14 strictly correlated electrons in a three-dimensional harmonic dot

In continuous three-dimensional space, 14 electrons have the angle-averaged density ρ of oscillator orbitals of unit length. By radial nodes and angular momentum, the occupations are 2 in (0, 0), 6 in (0, 1), 2 in (1, 0) and 4 in (0, 2). Pairs at distance d repel with w = 1/d. V is the least mean repulsion of any plan, a joint distribution of the 14 positions with density ρ.

Bounds on V are rounded outwards (lower ones down, upper ones up), and percentages come from the printed numbers unless stated otherwise. Each ⟨1/r⟩_k is rounded up.

A simple plan puts electron k in the k-th concentric shell of unit charge, in a random direction. By Newton's theorem it sees the inner ones as central charges, so V ≤ Σ(k − 1)⟨1/r⟩_k ≤ 1·1.24 + 2·1.01 + 3·0.873 + 4·0.784 + 5·0.718 + 6·0.665 + 7·0.621 + 8·0.581 + 9·0.545 + 10·0.510 + 11·0.475 + 12·0.435 + 13·0.374 ≤ 51.0.

Upper bounds. The mean number N(r) within r is 1, 2, … at r = 0.696, 0.914, 1.08, 1.21, 1.34, 1.45, 1.56, 1.67, 1.78, 1.90, 2.03, 2.20, 2.43. Cut ρ into 2800 thin shells of equal weight, deal them into 200 equally likely configurations, optimize each one's angles and rotate it at random. Placing electrons at N(r) = t, 1 + t, 2 + t, … for 0 < t < 1 gives V ≤ 43.785, the zigzag t, 2 − t, 2 + t, 4 − t, 4 + t, … gives 43.730, and annealing the deal gives 43.711 (12 s).

Lower bounds. Suppose w ≥ g = u(r) + u(r′) + Σ_{l≤L} K_l(r, r′) P_l(cos θ) at all radii and mutual angles θ, where each kernel K_l is positive semidefinite. Summed over all pairs and self-pairs, its term is a sum of squared multipole moments, which average at least those of ρ (zero for l > 0). So V ≥ 13∫ρu + ½∬ρρK₀ − ½Σ∫ρK_l(r, r). A semidefinite program finds g in 20 radial splines, and interval arithmetic checks it everywhere, lowering it slightly where needed. Gaps to the best plan are relative to its repulsion:
L | unknowns | V ≥ | gap | time | g at r = r′ = 1.6
0 | 210 | 31.319 | 28% | 5 s | 0.312
1 | 420 | 40.916 | 6.4% | 8 s | 0.441 + 0.193 cos θ
2 | 630 | 42.833 | 2.0% | 7 s | 0.482 + 0.258 cos θ + 0.089 P₂
3 | 840 | 43.575 | 0.31% | 9 s | 0.508 + 0.305 cos θ + 0.145 P₂ + 0.051 P₃
4 | 1050 | 43.664 | 0.11% | 12 s | 0.519 + 0.326 cos θ + 0.173 P₂ + 0.072 P₃ + 0.019 P₄
6 | 1470 | 43.665 | 0.11% | 18 s | 0.519 + 0.326 cos θ + 0.173 P₂ + 0.072 P₃ + 0.018 P₄
Terms of g under 0.0005 in size are left out.

So 43.665 ≤ V ≤ 43.711. What follows is uncertified. In the best plan, multipole fluctuations account for 9% of the unrounded gap (l = 0), 5% (l = 1), 7% (l = 2), 5% (l = 3) and 12% (l = 4). The rest is any other l, w − g on the plan's pairs, and discretization.

The bound's derivative approximates the Kantorovich potential v = δV/δρ; a trap −v would balance the repulsion. The last three columns are averages over the best plan, for an electron at r and for the count within r:
r | N(r) | ρ | v − v(2.9) | r² × outward force | distance to nearest neighbour | count's variance
0.39 | 0.20 | 0.78 | 4.69 | 0.16 | 1.2 | 0.2
0.57 | 0.59 | 0.68 | 4.46 | 0.48 | 1.2 | 0.2
0.92 | 2.03 | 0.52 | 3.84 | 1.78 | 1.3 | 0.3
1.1 | 3.15 | 0.46 | 3.46 | 2.72 | 1.3 | 2.4
1.3 | 4.69 | 0.39 | 3.00 | 3.90 | 1.4 | 1.2
1.5 | 6.45 | 0.32 | 2.54 | 5.20 | 1.4 | 1.1
1.6 | 7.38 | 0.29 | 2.31 | 5.83 | 1.4 | 1.7
1.8 | 9.18 | 0.21 | 1.87 | 6.97 | 1.5 | 2.6
2 | 10.78 | 0.14 | 1.46 | 7.92 | 1.6 | 0.8
2.2 | 12.03 | 0.087 | 1.07 | 8.72 | 1.7 | 0.4
2.6 | 13.44 | 0.024 | 0.415 | 9.94 | 2.1 | 0.8
2.9 | 13.83 | 0.0070 | 0 | 10.61 | 2.1 | 0.3

How closely the rounded series for g follow w at r = r′ = 1.6 (rounded and not yet lowered, they can slightly exceed it):
θ | w | L = 1 | L = 2 | L = 4 | L = 6
15° | 2.394 | 0.627 | 0.811 | 1.060 | 1.060
30° | 1.207 | 0.608 | 0.761 | 0.933 | 0.933
45° | 0.817 | 0.577 | 0.687 | 0.772 | 0.773
60° | 0.625 | 0.538 | 0.600 | 0.623 | 0.624
75° | 0.513 | 0.491 | 0.513 | 0.512 | 0.512
90° | 0.442 | 0.441 | 0.438 | 0.440 | 0.439
105° | 0.394 | 0.391 | 0.380 | 0.393 | 0.393
120° | 0.361 | 0.345 | 0.342 | 0.360 | 0.361
150° | 0.324 | 0.274 | 0.314 | 0.322 | 0.322
180° | 0.312 | 0.248 | 0.313 | 0.313 | 0.312

Each program's dual is a relaxed pair distribution. In any plan 14 + 2⟨Σ_{i<j} P_l(cos θ)⟩ is a mean square, but these distributions need to keep it nonnegative only for l ≤ L:
l | L = 1 | L = 2 | L = 4 | L = 6 | plan
1 | 0.3 | 0.03 | 0.03 | 0.03 | 0.03
2 | −73 | 1.5 | 0.9 | 1.0 | 1.4
3 | 33 | −64 | 2.7 | 2.8 | 1.3
4 | 73 | 80 | 1.6 | 1.4 | 1.3
5 | −8 | 4 | 7 | 8 | 5
6 | −29 | 52 | 55 | 55 | 50